Sum-rule bounds on the Van Vleck susceptibility of H₃NF⁺

H₃NF⁺ has N–F in that order along the threefold axis z, and one H in the yz plane. It has N–H = 1.04 Å, N–F = 1.35 Å and ∠HNF = 109°. Ĥ is the Coulomb Hamiltonian of 6 electrons (12 more are frozen) in 6 orbitals: 5a₁² 2e⁴ of Hartree–Fock (RHF) in aug-cc-pVDZ, and the 3 virtual combinations spanning their coupled response to a magnetic field along x. Its rounded integrals define a finite-basis problem, not the continuum one. Energies are in Eh, with totals counted from E(RHF) = −155.294 Eh. The Fock levels are 5a₁ −1.044 (59% on F), 2e −0.915 (72% on F), v₁ 0.309, v₂ 0.560 and v₃ 1.285. Percentages are uncertified weights of orbitals on sets of like atoms and, below, of vectors in excitations i → a of the RHF determinant (only the largest are listed).

ψ is the lowest of 95 ¹A′ states (in Cs). An excited state n, at ω above it, has strength s = |⟨n|L_x|ψ⟩|², with the electrons' angular momentum taken about the centre of nuclear charge. Bound ξ_xx = ½Σs/ω in atomic units, from the sums m_k = Σsωᵏ, which are expectation values in ψ, and a sharp floor under ω. Bounds are rounded outwards. Widths are taken from the printed bounds; other table entries, intermediate steps and diagnostics use unrounded values.

L_x takes ψ into 94 excited ¹A′ states, as 50% 2e → v₁, 32% 2e → v₂ and 17% 5a₁ → v₃. The lowest (99.5% 2e → v₁) has ω ≥ Δ = 0.866. Both ψ and Δ come from an untimed diagonalization, and are then verified. The sums are m₀ = 9.19880, m₁ = 10.6850, m₂ = 13.8224 and m₃ = 20.0271. Putting every ω at Δ gives Unsöld's ξ_xx ≤ ½m₀/Δ = 4.5994/0.866 ≈ 5.32. The mean is a₁ = m₁/m₀ = 1.1616, so by convexity ξ_xx ≥ 4.5994/1.1616 ≈ 3.95. With the variance b₁² = m₂/m₀ − a₁² ≈ 0.1534, the worst case is a 2×2 matrix with elements a₁, b₁ and a* that has one level at Δ. That needs a* = 0.866 + 0.1534/(1.1616 − 0.866) ≈ 1.385, so ξ_xx ≤ 4.5994/(1.1616 − 0.1534/1.385) ≈ 4.38. From m₃ the true element is a₂ ≈ 1.653, and 4.5994/(1.1616 − 0.1534/1.653) ≈ 4.303 is a lower bound again. In general the sums through m_2k fix k Lanczos steps, and ξ_xx = ½m₀/(a₁ − b₁²/(a₂ − b₂²/…)). As the derivatives of 1/ω alternate in sign, this is too low when cut off after a_k (Gauss), and too high when closed by the a* that puts a pole at Δ (Radau):
k | a_k | b_k | a* | ξ_xx ≥ | ≤ | width/middle
1 | 1.162 | 0.3917 | 1.385 | 3.95 | 4.38 | 10%
2 | 1.653 | 0.2722 | 1.142 | 4.303 | 4.319 | 0.37%
3 | 1.570 | 0.9849 | 3.133 | 4.3144 | 4.3174 | 0.070%
4 | 3.196 | 0.3631 | 2.949 | 4.31723 | 4.31729 | 0.0014%

The 4 steps take 0.3 ms. At k = 2, Gauss puts the rounded strengths 7.043 at 0.945 and 2.155 at 1.870, and Radau 4.336 at 0.866, 3.169 at 1.149 and 1.694 at 1.942. The uncertified spectrum's main lines are 4.14 at 0.866 (99.5% 2e → v₁), 3.23 at 1.116 (99% 2e → v₂) and 1.78 at 1.920 (99% 5a₁ → v₃). Radau's pole at Δ gives 58% of its bound, and the real level 55% of ξ_xx. The upper side has 9.9% of the unrounded slack.

For comparison, coupled Hartree–Fock with all electrons and all of aug-cc-pVDZ gives ξ_xx = 8.02 (uncertified).

Changing N–F from 1.35 Å, with new orbitals:
N–F | Δ | m₀ | a₁ | b₁ | ξ_xx at k = 1 | at k = 4
1.20 Å | 0.732 | 7.997 | 0.9792 | 0.373 | [4.08, 4.59] | [4.51029, 4.51040]
1.60 Å | 0.954 | 12.11 | 1.405 | 0.398 | [4.31, 4.72] | [4.67948, 4.67962]
1.80 Å | 0.358 | 11.19 | 1.476 | 0.611 | [3.79, 5.98] | [5.9022, 5.9085]

So ξ_xx is lower at 1.35 Å than at any other value shown.